Testing the harmonic approximation for a quadratic-plus-quartic potential in three dimensions

(a) A particle in three dimensions has H = −∇² + V with V = 9r⁴ + r² (ħ²/2m = 1). E₀ is its lowest energy. Let C be the estimate of E₀ from the harmonic approximation at the minimum of V. Prove or refute the claim E₀ ≥ C.
(b) As in (a), with V = 9r⁴ + 4r².

Bounds are rounded outwards (lower ones down, upper ones up). Gaps and percentages come from the rounded numbers as printed.

(a) The ground state has no node, so work among radial states. Here ∇²ψ = ψ″ + 2ψ′/r, with weight r².

V is least at r = 0, where V ≈ r², a 3-dimensional oscillator. So C = 3.

For real W(r), integrating ‖ψ′ + Wψ‖² by parts gives H = A†A + U, with A = d/dr + W and U = V + div W − W², where div W = W′ + 2W/r (it is enough to treat ψ that vanish near r = 0). As A†A ≥ 0, E₀ ≥ inf U, and a number lies under U if the difference can be written with no negative term. With W = ar, U = 9r⁴ + (1 − a²)r² + 3a, and inf U is largest near a = 3.11. For W = 3r,
  div W = 9 and W² = 9r²
  U = 9r⁴ − 8r² + 9
  U − 65/9 = 9r⁴ − 8r² + 16/9 = 9(r² − 4/9)² ≥ 0
so E₀ ≥ 65/9 > 7.22. That exceeds C, so the claim is true here.

Upper bound. The mean energy of any trial state is at least E₀. The state ψ = e^(−ar²/2) has ⟨rⁿ⁺²⟩/⟨rⁿ⟩ = (n + 3)/(2a), and kinetic energy 3a/2. So ⟨H⟩ = 3a/2 + 135/(4a²) + 3/(2a), which has a minimum near a = 3.65, and a = 7/2 gives E₀ ≤ 21/4 + 135/49 + 3/7 = 1653/196 < 8.44.

A more flexible state does better. Take ψ = (1 + 4r²/3)φ with φ = e^(−5r²/2), so that ψ′/φ = −20r³/3 − 7r/3. Averaging over the normalized φ², ⟨rⁿ⁺²⟩/⟨rⁿ⟩ = (n + 3)/10, so ⟨r²⟩ = 3/10, ⟨r⁴⟩ = 3/20, ⟨r⁶⟩ = 21/200 and ⟨r⁸⟩ = 189/2000. Then
  norm = ⟨16r⁴/9 + 8r²/3 + 1⟩ = 4/15 + 4/5 + 1 = 31/15
  kinetic = ⟨400r⁶/9 + 280r⁴/9 + 49r²/9⟩ = 14/3 + 14/3 + 49/30 = 329/30
  potential = ⟨16r⁸ + 232r⁶/9 + 35r⁴/3 + r²⟩ = 189/125 + 203/75 + 7/4 + 3/10 = 9403/1500
and E₀ ≤ (329/30 + 9403/1500)/(31/15) = 25853/3100 < 8.34.

So 7.22 ≤ E₀ ≤ 8.34, a gap of 13% of the zero-point energy. Numerically (uncertified) E₀ ≈ 8.331. On the same scale the lower bound misses it by 13%, and the upper bounds 8.44 and 8.34 by 1.3% and 0.11%. C = 3 lies below the numerical E₀ by 64% of that scale.

(b) V is least at r = 0, where V ≈ 4r², a 3-dimensional oscillator. So C = 3·2 = 6.

With W = ar, U = 9r⁴ + (4 − a²)r² + 3a, and inf U is largest near a = 3.44. For W = 3r,
  div W = 9 and W² = 9r²
  U = 9r⁴ − 5r² + 9
  U − 33/4 = 9r⁴ − 5r² + 3/4 = 9(r² − 5/18)² + 1/18 ≥ 0
so E₀ ≥ 33/4 = 8.25. That exceeds C, so the claim is true here.

Upper bound. The state ψ = e^(−ar²/2) has ⟨rⁿ⁺²⟩/⟨rⁿ⟩ = (n + 3)/(2a), and kinetic energy 3a/2. So ⟨H⟩ = 3a/2 + 135/(4a²) + 6/a, which has a minimum near a = 3.93, and a = 4 gives E₀ ≤ 6 + 135/64 + 3/2 = 615/64 < 9.6094.

A more flexible state does better. Take ψ = (1 + r²)φ with φ = e^(−21r²/8), so that ψ′/φ = −21r³/4 − 13r/4. Averaging over the normalized φ², ⟨rⁿ⁺²⟩/⟨rⁿ⟩ = 2(n + 3)/21, so ⟨r²⟩ = 2/7, ⟨r⁴⟩ = 20/147, ⟨r⁶⟩ = 40/441 and ⟨r⁸⟩ = 80/1029. Then
  norm = ⟨r⁴ + 2r² + 1⟩ = 20/147 + 4/7 + 1 = 251/147
  kinetic = ⟨441r⁶/16 + 273r⁴/8 + 169r²/16⟩ = 5/2 + 65/14 + 169/56 = 569/56
  potential = ⟨9r⁸ + 22r⁶ + 17r⁴ + 4r²⟩ = 240/343 + 880/441 + 340/147 + 8/7 = 18988/3087
and E₀ ≤ (569/56 + 18988/3087)/(251/147) < 9.5531.

So 8.2500 ≤ E₀ ≤ 9.5531, a gap of 14% of the zero-point energy. Numerically (uncertified) E₀ ≈ 9.54353. On the same scale the lower bound misses it by 14%, and the upper bounds 9.6094 and 9.5531 by 0.69% and 0.10%. C = 6 lies below the numerical E₀ by 37% of that scale.